Ground-space overlaps and the gap of an anisotropic spin-½ ladder with an exact ground state

On an infinite chain with the rung singlet |s⟩ and the rung triplets |+⟩, |0⟩, |−⟩, Ω has amplitudes ⋯A(s₁)A(s₂)⋯, where
A(s) = [[3,0], [0,3]]
A(+) = [[0,8], [0,0]]
A(0) = [[3,0], [0,−3]]
A(−) = [[0,0], [−1,0]]
In H = Σhᵢ, each h projects 2 adjacent sites on the kernel of their density matrix in Ω. Bound the bulk gap Δ.

All bounds are rounded outwards (lower ones down, upper ones up). Percentages come from the printed bounds.

The entries of A(s₁)A(s₂) give the 2-site states that occur in Ω:
(1,1): 9|ss⟩ + 9|s0⟩ − 8|+−⟩ + 9|0s⟩ + 9|00⟩
(1,2): 24|s+⟩ + 24|+s⟩ − 24|+0⟩ + 24|0+⟩
(2,1): −3|s−⟩ + 3|0−⟩ − 3|−s⟩ − 3|−0⟩
(2,2): 9|ss⟩ − 9|s0⟩ − 9|0s⟩ + 9|00⟩ − 8|−+⟩
They span 4 of 16 dimensions. Products of length 1 span all 2×2 matrices and 2 sites have exactly 4 zero-energy states. So on any longer stretch those differ only by their end indices, and Ω is the infinite chain's only one.

Lower bounds. Let εₘ be the least nonzero level of m consecutive terms with open ends. Terms more than 1 apart commute, so their products are ≥ 0, and ‖h‖ ≤ 1. Squaring the block and adding its translates, as Knabe did, then gives Δ ≥ (mεₘ − 1)/(m − 1). A semidefinite program also finds a γ for which H² − γH splits into positive m-term pieces and positive distant products, so Δ ≥ γ.
m | largest matrix | εₘ ≥ | Knabe | unknowns in the program | γ | seconds
2 | 20 | 129/194 | 32/97 | 24 | 0.329896 | 0.03
3 | 70 | 0.5261 | 0.289 | – | not run | 0.01
4 | 252 | 0.4578 | 0.277 | – | not run | 0.07
5 | 924 | 0.4196 | 0.2745 | – | not run | 2

The transfer map E(X) = ΣA(s)XA(s)ᵀ is [[18,64], [1,18]] on X₁₁,X₂₂ and 0 on X₁₂ (likewise transposed). From x²(x − 10)(x − 26) = 0 its top eigenvalue is λ = 26, with left eigenvector L = diag(1, 8) and right R = diag(8, 1). The next in modulus is 10, so the correlation length is 1.05.

Inner products of n-site ground states are entries of Eⁿ, here block by block:
E²: [[388,2304], [36,388]]; 0
E³: [[9288,66304], [1036,9288]]; 0
They fix δ = ‖G_XY G_YZ − G_XYZ‖, where G projects on the zero-energy states of adjacent stretches X, Y, Z. Following Fannes, Nachtergaele and Werner, cover the chain by blocks XY of m terms, s = |X| = |Z| sites apart. Each is at least εₘ(1 − G), and those projectors add up to an operator with gap at least 1 − 2δ. Averaging over the s placements gives Δ ≥ (s/m)εₘ(1 − 2δ):
2+1+2 sites: δ ≤ 0.378, Δ ≥ (2/2)·129/194·0.244 ≥ 0.162
2+2+2 sites: δ ≤ 0.145, Δ ≥ (2/3)·0.5261·0.71 ≥ 0.249
3+2+3 sites: δ ≤ 0.148, Δ ≥ (3/4)·0.4578·0.704 ≥ 0.241
3+3+3 sites: δ ≤ 0.0568, Δ ≥ (3/5)·0.4196·0.8864 ≥ 0.223
Nachtergaele's martingale method instead sorts an excitation by the leftmost site Z at which it leaves the ground space. If YZ has n sites and m terms, X is infinite and δ√n < 1, then Δ ≥ εₘ(1 − δ√n)²/m:
∞+2+1 sites: δ ≤ 0.137, δ√3 ≤ 0.238, Δ ≥ 129/194·0.762²/2 ≥ 0.193
∞+3+1 sites: δ ≤ 0.0526, δ√4 ≤ 0.106, Δ ≥ 0.5261·0.894²/3 ≥ 0.140
∞+4+1 sites: δ ≤ 0.0203, δ√5 ≤ 0.046, Δ ≥ 0.4578·0.954²/4 ≥ 0.104
∞+5+1 sites: δ ≤ 0.00777, δ√6 ≤ 0.02, Δ ≥ 0.4196·0.98²/5 ≥ 0.0805

One site has density matrix [[9,0,0,0], [0,4,0,0], [0,0,9,0], [0,0,0,4]]/26. A single mode Σₓe^(ikx)(Oₓ − ⟨O⟩)Ω is orthogonal to Ω, so Δ is at most its energy f/S, where f and S are the Fourier sums over all x of ⟨O₀†HOₓ⟩ and of the connected Cₓ = ⟨O₀†Oₓ⟩. Leaving out each O that repeats a bound:
O | ⟨O⟩ | C₀, C₁, C₂ | f | k | S | Δ ≤
Sᶻ | 0 | 4/13, −16/169, −80/2197 | 36/97 − (36/97) cos k | π/3 | 12/43 | 129/194
|s⟩⟨s| | 9/26 | 153/676, 0, 0 | 0.439 − 0.0137 cos k | 0 | 153/676 | 1.88
|s⟩⟨+| | 0 | 2/13, 9/169, 0 | 246/1261 + (18/169) cos k | 0 | 44/169 | 1.16
|s⟩⟨0| | 0 | 9/26, 81/676, 405/8788 | 0.439 + (9/97) cos k | 0 | 153/208 | 0.723
|+⟩⟨s| | 0 | 9/26, 9/169, 0 | 0.555 + (18/169) cos k | 0 | 153/338 | 1.47
|+⟩⟨+| | 2/13 | 22/169, −4/169, −20/2197 | 18/97 − (18/169) cos k | π/3 | 894/7267 | 1.08
|+⟩⟨−| | 0 | 2/13, 0, 0 | 4/13 | 0 | 2/13 | 2
Optimizing a plane wave of one tensor that replaces the A's on 1, 2, 3, 4 sites (12, 48, 192, 768 parameters, 2 s) gives Δ ≤ 0.329897, 0.329897, 0.329897, 0.329897 at k = 0.

So 32/97 ≤ Δ ≤ 0.329897, a width of under 0.001% of the upper bound. Overlapping blocks reach 75% of the upper bound, and the martingale method 59%.